A parabolic quantum dot with Rashba coupling and an exchange field

An electron in the continuum plane has H = ½π² + ½r² + (σ_xπ_y − σ_yπ_x) − 0.1σ_z, with π = p, Pauli matrices σ and ħ = m = e = 1. Enclose E, the lowest level with J = L_z + σ_z/2 = 1/2.

Bounds, including intermediate ones, are rounded outwards (lower ones down, upper ones up). Relative gaps and percentages come from the printed numbers.

With n₊ and n₋ circular quanta, L_z = n₊ − n₋ and the energy is 1 + n₊ + n₋ − 0.1σ_z. The coupling raises n₊ while turning ↑ to ↓, with the squared element (n₊ + 1), and raises n₋ while turning ↓ to ↑, with (n₋ + 1). The sector is a chain with energies aᵢ and bonds bᵢ from i to i + 1:
i | n₊, n₋, spin | aᵢ | bᵢ²
0 | 0, 0, ↑ | 0.9 | 1
1 | 1, 0, ↓ | 2.1 | 1
2 | 1, 1, ↑ | 2.9 | 2
3 | 2, 1, ↓ | 4.1 | 2
4 | 2, 2, ↑ | 4.9 | 3
5 | 3, 2, ↓ | 6.1 | 3
6 | 3, 3, ↑ | 6.9 | 4
7 | 4, 3, ↓ | 8.1 | 4
8 | 4, 4, ↑ | 8.9 | 5
9 | 5, 4, ↓ | 10.1 | 5

Read as a gauge field, the coupling costs 1, and the diamagnetic inequality gives H ≥ 1 − 1 − 0.1 = −0.1.

Cutting the chain gives upper bounds. For lower bounds, Cauchy–Schwarz trades each bond b of the tail for shifts −w and −b²/w of its two sites. If the tail then stays above ε, there are at most as many levels below ε as negative pivots dᵢ = aᵢ − ε − bᵢ²/dᵢ₊₁.

Keep 4 sites, with w alternating between 0.5 and 0.56 from b₃ on. Site 4 becomes 4.9 − 0.56 − 2/0.5 ≥ 0.3400, and site 5 becomes 6.1 − 0.5 − 3/0.56 ≥ 0.2428. Every two sites these rise by 0 and 0.21. At ε = 0.1993:
  d₃ = 3.9007 − 0.5 ≈ 3.4007
  d₂ = 2.7007 − 2/3.4007 ≈ 2.112586
  d₁ = 1.9007 − 1/2.112586 ≈ 1.427346
  d₀ = 0.7007 − 1/1.427346 ≈ 0.000099
With no negative pivots, E ≥ 0.1993. The plain cut at ε = 0.2044 has
  d₃ = 3.8956
  d₂ = 2.6956 − 2/3.8956 ≈ 2.1822
  d₁ = 1.8956 − 1/2.1822 ≈ 1.437347
  d₀ = 0.6956 − 1/1.437347 ≈ −0.00013
With one negative pivot, E ≤ 0.2044.

Keep 8 sites, with w alternating between 0.5 and 0.54 from b₇ on. Site 8 becomes 8.9 − 0.54 − 4/0.5 ≥ 0.36000000, and site 9 becomes 10.1 − 0.5 − 5/0.54 ≥ 0.34074074. Every two sites these rise by 0 and 0.15. At ε = 0.19956705:
  d₇ = 7.90043295 − 0.5 ≈ 7.40043295
  d₆ = 6.70043295 − 4/7.40043295 ≈ 6.1599240329
  d₅ = 5.90043295 − 3/6.1599240329 ≈ 5.41341395691
  d₄ = 4.70043295 − 3/5.41341395691 ≈ 4.14625401156
  d₃ = 3.90043295 − 2/4.14625401156 ≈ 3.41806983514
  d₂ = 2.70043295 − 2/3.41806983514 ≈ 2.11530739773
  d₁ = 1.90043295 − 1/2.11530739773 ≈ 1.42768842073
  d₀ = 0.70043295 − 1/1.42768842073 ≈ 0.0000000086
With no negative pivots, E ≥ 0.19956705. The plain cut at ε = 0.19956743 has
  d₇ = 7.90043257
  d₆ = 6.70043257 − 4/7.9004 ≈ 6.19413
  d₅ = 5.90043257 − 3/6.19413 ≈ 5.416103
  d₄ = 4.70043257 − 3/5.416103 ≈ 4.1465288
  d₃ = 3.90043257 − 2/4.1465288 ≈ 3.41810142
  d₂ = 2.70043257 − 2/3.41810142 ≈ 2.1153124246
  d₁ = 1.90043257 − 1/2.1153124246 ≈ 1.4276891642
  d₀ = 0.70043257 − 1/1.4276891642 ≈ −0.0000000067
With one negative pivot, E ≤ 0.19956743.

In exact arithmetic, with gaps relative to the oscillator energy 1:
sites | first w | lower | upper | relative gap | seconds
1 | 0.71 | 0.18 | 0.91 | 0.73 | 0.03
2 | 0.5 | 0.19 | 0.34 | 0.15 | 0.04
3 | 0.59 | 0.199 | 0.231 | 0.032 | 0.04
4 | 0.5 | 0.1993 | 0.2044 | 0.0051 | 0.04
5 | 0.56 | 0.19955 | 0.20022 | 6.7e-4 | 0.04
6 | 0.5 | 0.199565 | 0.199628 | 6.3e-5 | 0.04
8 | 0.5 | 0.19956705 | 0.19956743 | 3.8e-7 | 0.04
10 | 0.5 | 0.1995670634 | 0.1995670648 | 1.4e-9 | 0.04

The eigenstate's weights on sites 0 to 7 are about 0.6167, 0.3026, 0.0676, 0.0116, 0.0013, 1.4e-4, 1.1e-5 and 7.9e-7 (uncertified). They give ⟨σ_z⟩ ≈ 0.371. Second-order perturbation theory from site 0 gives 0.9 − 1/1.2 ≈ 0.067, which is below the best lower bound by 13% of 1.

The lowest level at six values of J:
J | without the coupling | lower | upper
3/2 | 1.9 | 0.81746 | 0.81747
1/2 | 0.9 | 0.19956 | 0.19957
−1/2 | 1.1 | 0.25882 | 0.25883
−3/2 | 2.1 | 0.86455 | 0.86456
−5/2 | 3.1 | 1.55789 | 1.55790
−7/2 | 4.1 | 2.29751 | 2.29752
Of these, J = 1/2 is the lowest.